How strongly is ⁴⁰Ca–¹³²Xe bound?

Let ρ = r/(5.4 Å) > 0 be the scaled separation in ⁴⁰Ca–¹³²Xe, and u = 1/ρ. At rotational quantum number J, in cm⁻¹,

H = −B d²/dρ² + BJ(J + 1)u² + V, B = 0.01885, V = −175u⁶ − 41u⁸ + 113u¹⁰.

B belongs to the reduced mass 30.67 daltons. V was fitted to counterpoise-corrected CCSD(T) energies in a diffuse triple-zeta basis from 4.4 to 12.0 Å (rms error 6% of the depth), so its coefficients are not the true long-range constants. The rounded numbers define H, whose continuum starts at 0.

Bound the lowest energy E at J = 0, and find the highest J at which H has a negative eigenvalue. All claims are about this model, not about experiment.

Bounds, including the tabulated min U and any figure marked "at least" or "at most", are rounded outwards (lower ones down, upper ones up). The percentages below come from the printed numbers.

V is lowest at u = 1.0583 (r = 5.103 Å), so E ≥ −111.233. The harmonic quantum there is 17.11. For any W(u), H = B(−d/dρ + W)(d/dρ + W) + U at J = 0, with U = V − 0.01885(W² + u² dW/du), so E ≥ min U. The wall 113u¹⁰ keeps U bounded below only if W has degree at most 5, with a top coefficient of at most 77.5 in size. With a constant and one power, the bounds and their slack (the distance to the best upper bound below, −102.86629) are:

W | min U | slack/zero-point energy (8.37)
76 − 70u | −109.9 | 84%
75 − 70u² | −108.4 | 66%
75 − 65u³ | −106.8 | 47%
74.7 − 61u⁴ | −105.3 | 29%
74.1 − 58u⁵ | −103.72 | 10%

The best of these has U ≈ −103.5018 + 162.0271u⁵ − 169.5335u⁶ − 41.0000u⁸ + 49.5886u¹⁰, with minima −103.502 at u = 0 and −103.717 at u = 1.06. Each row below adds the power for which the search found the highest bound (the time is for its last solution alone):

added | W | min U | slack | time
u² | 64.6541 + 26.7754u² − 73.8587u⁵ | −102.8685 | 0.026% | 200 ms
u³ | 68.7888 + 7.9742u² + 17.9398u³ − 77.12946u⁵ | −102.8675 | 0.014% | 200 ms
u⁴ | 73.87227 − 22.64254u² + 61.69884u³ − 20.93223u⁴ − 74.41984u⁵ | −102.86658 | 0.0035% | 200 ms

From above, ρ^401 exp(−419.8ρ) has ⟨uⁿ⟩ = 839.6ⁿ(802 − n)!/802!. Its kinetic energy is 4.1473 and ⟨V⟩ = −234.7295 − 61.2602 + 189.0271, so E ≤ −102.815. With the same exponential, Ritz's method gives −102.86573 with ρ^400 to ρ^403 and −102.86629 with ρ^398 to ρ^407. The dissociation energy of ⁴⁰Ca–¹³²Xe thus lies in [102.86629, 102.86658] cm⁻¹, at least 92.4% of the well's depth. The harmonic level, min V plus half the quantum or −102.678, is too high by at least 0.18.

Rotation unbinds the pair once 0.01885J(J + 1) + U/u² ≥ 0 everywhere. With W = 0, V/u² ≥ −103.282, which rules out J ≥ 74. With W = 71.5u − 70.2u⁵,

U/u² ≈ −97.7137 + 20.8440u⁴ − 41.0000u⁶ + 20.1064u⁸ ≥ −97.7735,

and 0.01885·72·73 = 99.0756 rules out J ≥ 72. At J = 71, 60 powers of ρ give an energy of at most −1.27. So the last bound rotational level of ⁴⁰Ca–¹³²Xe has J = 71.

Gaps and ratios use the printed bounds unless stated. Intermediate decimals and uncertified values are each rounded from full precision. The final lower bound is that of the W with 5 adjustable terms.